Quantum Max Cut on a bipartite graph with 10 vertices and 16 edges

On 10 qubits, hᵢⱼ = (1 − SWAPᵢⱼ)/2 projects on a singlet. Bound the top eigenvalue λ of Σ hᵢⱼ over the 16 edges 1–2, 1–4, 2–3, 2–5, 2–10, 3–4, 4–5, 4–10, 5–6, 5–8, 6–7, 6–9, 6–10, 7–8, 8–9, 8–10.

Bounds are rounded outwards (lower ones down, upper ones up). Percentages come from the printed bounds, and the share of λ that the cut achieves is rounded down.

Any state's score bounds λ from below. A maximum cut, {1,3,5,7,9,10} | {2,4,6,8}, takes every edge, and scores 16/2 as a product state. Singlets on the matching 2–10, 4–5, 6–9, 7–8 leave 1/4 on the other edges, and score 4 + 12/4 = 7.

From above, a star of d edges has Σh ≤ (d+1)/2, so the positive parts of 2⟨h⟩ − 1 form a fractional matching. Its dual, yᵢ + yⱼ ≥ 1 with y = 1 on {2,4,6,8} (0 elsewhere), gives λ ≤ (16 + 4)/2 = 10.

Squares of Hermitian operators are nonnegative, and expand by h² = h and {hᵢⱼ, hᵢₖ} = (hᵢⱼ + hᵢₖ − hⱼₖ)/2. Images are under the 64 symmetries generated by (1 3), (7 9), (6 8), (5 10), (2 4) and (1 7)(2 6)(3 9)(4 8).
  (5 − 2(h₁,₂ + h₂,₃ + h₂,₅ + h₂,₁₀))² = 25 − 10(h₁,₂ + h₂,₃ + h₂,₅ + h₂,₁₀) − 2(h₁,₃ + h₁,₅ + h₁,₁₀ + h₃,₅ + h₃,₁₀ + h₅,₁₀), weight 1, 4 images
The weighted sum is ≥ 0, with constant 4×25 = 100. Dropping non-edges, each coefficient of −h should reach 10:
  8 edges like 1–2: 10
  8 edges like 2–5: 10
So λ ≤ 100/10 = 10.

Diagonalization certifies 9.83021 ≤ λ ≤ 9.83022. Measured from the lower end, the stars are 1.7% off and these squares 1.7%. At level k of a hierarchy, a semidefinite program finds the best sum of squares of degree-k polynomials in Paulis or swaps:
  Pauli level 1 (9 moments): λ ≤ 16.0001, 63% off
  swap level 1 (62 moments): λ ≤ 9.8741, 0.45% off
  Pauli level 2 (62 moments, 0.1 s): λ ≤ 9.8523, 0.22% off
  swap level 1 plus products of two edges (121 moments, 0.4 s): λ ≤ 9.83047, 0.0026% off

Uncertified ⟨h⟩ at swap level 1 (in brackets, the top eigenstate), for one edge of each symmetry class: 0.65 (0.65) on 1–2, 0.59 (0.58) on 2–5.

Total spin 5 scores 0. For each lower total spin S, the top eigenvalue, and its bound from swap level 1 with ⟨hS²⟩ = S(S+1)⟨h⟩ imposed:
  S = 4, irrep [9,1], dimension 10 − 1 = 9: x/2 ≈ 3.618, where x² − 10x + 20 = 0; bound 3.619
  S = 3, irrep [8,2], dimension 45 − 10 = 35: 6.374; bound 6.505
  S = 2, irrep [7,3], dimension 120 − 45 = 75: 8.405; bound 8.567
  S = 1, irrep [6,4], dimension 210 − 120 = 90: 9.830; bound 9.867
  S = 0, irrep [5,5], dimension 252 − 210 = 42: x/2 ≈ 9.284, where x³ − 36x² + 384x − 1120 = 0; bound 9.326
Only S = 1 has a bound reaching λ.

By the printed squares alone, the cut achieves 8/10 ≥ 80.0% of λ.